Stability against breakup of d K⁺ μ⁻ μ⁻

Four point charges move in continuous three-dimensional space, with H = Σ pᵢ²/2mᵢ + Σᵢ<ⱼ qᵢqⱼ/rᵢⱼ and ħ = 1. Particles 1 to 4 are d, K⁺, μ⁻, μ⁻, with charges +1, +1, −1, −1 and masses 17.75, 4.672, 1, 1 in muon masses, so that energies are in muonic hartree. Only Coulomb forces act, and nothing decays. E is the bottom of the spectrum, at zero total momentum, with identical particles symmetric in space. Labels such as 13 name groups of particles. Is there a bound state, and by how much?

All bounds are rounded outwards (lower ones down, upper ones up), with T and the required −V rounded up. Percentages come from the printed numbers and, except the first trial function's, are rounded down.

By the HVZ theorem the continuum starts at the lowest breakup into two fragments. A trial energy proves binding only against lower bounds on those. A fragment with no attraction counts as 0, and a pair with attraction −g/r and ν = 1/mᵢ + 1/mⱼ has −g²/(2ν). Triples are bounded below by a verified local energy (Barta) or by their pairs. Upper bounds come from Gaussians or from their own breakups. Rounded outwards:
13 (d μ⁻), 14: g = 1, ν = 1/17.75 + 1, energy [−0.47334, −0.47333]
23 (K⁺ μ⁻), 24: g = 1, ν = 1/4.672 + 1, energy [−0.41185, −0.41184]
123 (d K⁺ μ⁻), 124: [−0.49307, −0.49080], at least 3.6% below its pair 13
134 (d μ⁻ μ⁻): [−0.50065, −0.49809], at least 5.2% below its pair 13
234 (K⁺ μ⁻ μ⁻): [−0.43386, −0.43132], at least 4.7% below its pair 23

The breakups, up to symmetry, are:
fragments | their charges | energy
13 + 24 | 0, 0 | [−0.88519, −0.88517]
134 + 2 | −1, +1 | [−0.50065, −0.49809]
123 + 4 | +1, −1 | [−0.49307, −0.49080]
234 + 1 | −1, +1 | [−0.43386, −0.43132]
12 + 34 | +2, −2 | 0
The lowest is 13 + 24.

A first trial function is exp(−Σ aᵢⱼrᵢⱼ²), with a₁₃ = a₁₄ = 0.11, a₂₃ = a₂₄ = 0.080 and the rest zero. Its kinetic energy is (3/2)Σaν ≈ (3/2)(2 × 0.11 × 1.056 + 2 × 0.080 × 1.214) ≈ 0.640. Each ⟨1/r⟩ is √(8/(πΩ)), where Ω is the pair's resistance in a network of conductances aᵢⱼ: Ω₁₂ = 10.80, Ω₁₃ = Ω₁₄ = 7.177, Ω₂₃ = Ω₂₄ = 8.882, Ω₃₄ = 10.53. The potential energy is 0.4856 − 2 × 0.5957 − 2 × 0.5354 + 0.4918 ≈ −1.285. The total, about −0.645, is 27% short of −0.88519.

Sums of such Gaussians, symmetrized and with every aᵢⱼ locally optimized as a random search adds terms, under a growing cap on their widths, give in ball arithmetic the upper bounds U. Margins are relative, and rounded down.
Gaussians | U | margin below −0.88519 | seconds
1 | −0.762 | −14.0% | 0.03
3 | −0.878 | −0.813% | 0.08
8 | −0.931 | 5.17% | 0.3
20 | −0.94446 | 6.69% | 1
60 | −0.94726 | 7.01% | 2.6
200 | −0.94749 | 7.03% | 13

U first passes −0.88519 with eight Gaussians. The system is bound, by at least 0.0623. A separate comparison with the clamped-nuclei curve of H₂ gives E ≥ −1.0195, so the binding energy is at most 0.135.

In the last trial state (⟨1/r⟩ is rounded so as to raise the energy, and ⟨r⟩ is uncertified):
pairs | qᵢqⱼ | ⟨1/r⟩ | ⟨r⟩ | ⟨r⟩ of the pair alone
12 | +1 | 0.48450 | 2.44 | –
13, 14 | −1 | 0.74394 | 2.07 | 1.58
23, 24 | −1 | 0.66517 | 2.25 | 1.82
34 | +1 | 0.43877 | 2.95 | –
Its potential energy is thus V ≤ −1.8949, and its kinetic energy is found to be T ≤ 0.60360/m₁ + 0.44755/m₂ + 0.40885/m₃ + 0.40885/m₄. For other masses the same state, best dilated, gives E ≤ −V²/(4T). That proves binding if it's below each breakup whose fragments don't have opposite charges, since a 1/r tail binds any that do. For example:
change | T | E ≤ | those breakups ≥ | verdict
m₁ × 0.8 | 0.95601 | −0.9389 | −0.8790 (13 + 24) | bound
m₁ × 1.25 | 0.94070 | −0.9542 | −0.8903 (13 + 24) | bound
m₂ × 0.8 | 0.97145 | −0.9240 | −0.8678 (13 + 24) | bound
m₂ × 1.25 | 0.92835 | −0.9669 | −0.9003 (13 + 24) | bound
m₃ × 0.8 | 1.0498 | −0.8550 | −0.8149 (14 + 23) | bound
m₃ × 1.25 | 0.86573 | −1.0368 | −0.9958 (13 + 24) | bound
m₃ and m₄ × 0.8 | 1.1520 | −0.7792 | −0.7243 (13 + 24) | bound
m₃ and m₄ × 1.25 | 0.78396 | −1.1450 | −1.0770 (13 + 24) | bound
At the original masses it's enough that −V ≥ 1.8317 > √(4 × 0.94750 × 0.88519). The repulsions add up to at most 0.9233 and can only raise thresholds, so they could all be 6.8% stronger.

Suppose that only one level of the trial state's symmetry lay below ρ = −0.88519, which isn't proved. With the state's variance of 0.0161 and ρ − U ≥ 0.0623, Temple's inequality would give E ≥ −0.9474911 − 0.0161/0.0623 ≥ −1.206, no better than −1.0195. A further calculation, which weights the residual by the inverse kinetic energy (Lehmann and Goerisch), would give −0.947731. Without the hypothesis, this shows only that some level lies between that value and ρ.